⁷⁶Rb in the p3/2–f5/2–p1/2 shell model with a surface delta force, spin 0

⁷⁶Rb is modelled as nine protons and eleven neutrons outside an inert ⁵⁶Ni core, in the finite basis of the orbits 1p3/2, 0f5/2 and 1p1/2 at ε = 0, 0.8 and 1.1 MeV. They interact only through the surface delta force −4πA δ(Ω₁₂), with all radial integrals set to 1 and A = 0.3 MeV for pairs of isospin 0 and 0.4 MeV for isospin 1. Bound E, the lowest of the 25 levels with spin I = 0.

Bounds are rounded outwards (lower ones down, upper ones up). Gaps come from the printed numbers.

Diagonal elements of the interaction V, in MeV:
p3/2–p3/2, J = 0…3: −0.80, −0.36, −0.16, −0.36
p3/2–f5/2, J = 1…4: −1.08, −0.43, −0.22, −0.43 (T = 0) and 0, −0.14, 0, −0.46 (T = 1)
p3/2–p1/2, J = 1, 2: −0.60, −0.36 (T = 0) and 0, −0.32 (T = 1)
f5/2–f5/2, J = 0…5: −1.20, −0.49, −0.27, −0.27, −0.11, −0.43
f5/2–p1/2, J = 2, 3: −0.24, −0.60 (T = 0) and −0.48, 0 (T = 1)
p1/2–p1/2, J = 0, 1: −0.40, −0.30
Between J = 0 pairs in p3/2, f5/2, p1/2, V ≈ [−0.80, −0.98, −0.57; −0.98, −1.20, −0.69; −0.57, −0.69, −0.40].

Average over all determinants of protons (p3/2)⁴ (f5/2)⁵, neutrons (p3/2)⁴ (f5/2)⁶ (p1/2)¹. Pair counts times means of the unrounded V, isospin 0 then 1, are 10·(−0.36000) + 18·(−0.26667) for p3/2–p3/2, 22·(−0.45000) + 66·(−0.20000) for p3/2–f5/2, 2·(−0.45000) + 6·(−0.20000) for p3/2–p1/2, 17.5·(−0.38571) + 37.5·(−0.24000) for f5/2–f5/2 and 2.5·(−0.45000) + 8.5·(−0.20000) for f5/2–p1/2. With Σε = 9.9, this centroid, taken without regard to spin, is −42.27.

H is the sum over 190 pairs of V + (ε₁ + ε₂)/19, whose lowest eigenvalues, with their (J, T), are at least −2.340 (0, 1), −1.740 (1, 0), −1.303 (2, 1), −0.985 (1, 0), −0.968 (2, 0), −0.943 (3, 0), −0.522 (4, 1), −0.421 (3, 0) and −0.387 (4, 0). So E ≥ 190·(−2.340) ≥ −444.60. By Yang's bound one pair state holds at most 20·6/(2·24) = 5/2 pairs, so filling the multiplets gives E ≥ (15/2)·(−2.340) + (15/2)·(−1.740) + (75/2)·(−1.303) + (15/2)·(−0.985) + (25/2)·(−0.968) + (35/2)·(−0.943) + (135/2)·(−0.522) + (35/2)·(−0.421) + 15·(−0.387) ≥ −163.86.

Minimizing ⟨H⟩ over two-body density matrices that obey necessary conditions gives a lower bound. Coupled to good angular momentum, the matrix has 63 entries, with ⟨I²⟩ = 0 and ⟨T²⟩ ≥ 2. D, Q and G require ⟨O†O⟩ ≥ 0 for O = aa, a†a† and a†a, and T1 and T2 require ⟨O†O + OO†⟩ ≥ 0 for a†a†a† and a†a†a, in blocks labelled by the rank and isospin of O. Where a row's optimum clearly violates a block not yet imposed, one is named. The last row gives up isospin averaging, to fix exactly Z = 9 valence protons.
conditions | blocks, largest size | E ≥ | gap | violated eigenvalue | time
D | 10, 5 | −279.71 | 12463% | G(1, 0): −19 | 30 ms
DQ | 20, 5 | −50.23 | 321% | G(1, 0): −0.51 | 40 ms
DG | 22, 8 | −49.66 | 291% | Q(3, 0): −0.18 | 0.1 s
DQG | 32, 8 | −46.96 | 148% | T2(3/2, 1/2): −0.045 | 0.1 s
+T1 | 45, 22 | −46.96 | 148% | T2(3/2, 1/2): −0.045 | 0.2 s
+T2 | 60, 66 | −46.63 | 131% | – | 0.8 s
+sharp Z | 64, 130 | −45.35 | 63% | – | 17 s
From above, diagonalization (394 states, 0.2 s) gives −44.16. So −45.35 ≤ E ≤ −44.16 MeV, with the lower bound from the +sharp Z row, whose own certificate isn't printed. Gaps to that upper bound are shares of 1.89 MeV, the trial state's gain below the centroid.

In the trial state, the DQG certificate's squares make up its gap of 2.80 MeV (G 57%, Q 43%). Of its 12 G blocks, these matter most. Listed, from unrounded values, are the lowest eigenvalue at the DQ optimum, the MeV lost if the block is dropped, its squares' value in the trial state, and the main transitions in its leading square (where that is well determined).
block | eigenvalue | loss | value | transitions
(1, 0) | −0.51 | 0.91 | 0.40 | –
(3, 0) | −0.26 | 0.24 | 0.80 | 41% f5/2→f5/2, 33% p1/2→f5/2, 16% f5/2→p1/2
(2, 0) | −0.30 | 0.085 | 0.37 | 43% p1/2→p3/2, 25% f5/2→p3/2, 13% p3/2→f5/2

The orbits' occupations (uncertified), and the number of pairs in the fullest J = 0 isotriplet:
optimum | p3/2 | f5/2 | p1/2 | pairs
DQ | 7.23 | 9.78 | 2.99 | 6.38
DQG | 7.30 | 9.97 | 2.73 | 3.72
+T1 | 7.30 | 9.97 | 2.73 | 3.72
+T2 | 7.33 | 9.94 | 2.74 | 3.47
diagonalization | 7.61 | 10.02 | 2.36 | 2.90

With ⟨H⟩ ≤ −44.16 added, the last rung proves that the lowest state has, on average, 6.03 to 8.00 nucleons in p3/2, 8.41 to 11.43 in f5/2 and 1.54 to 3.95 in p1/2.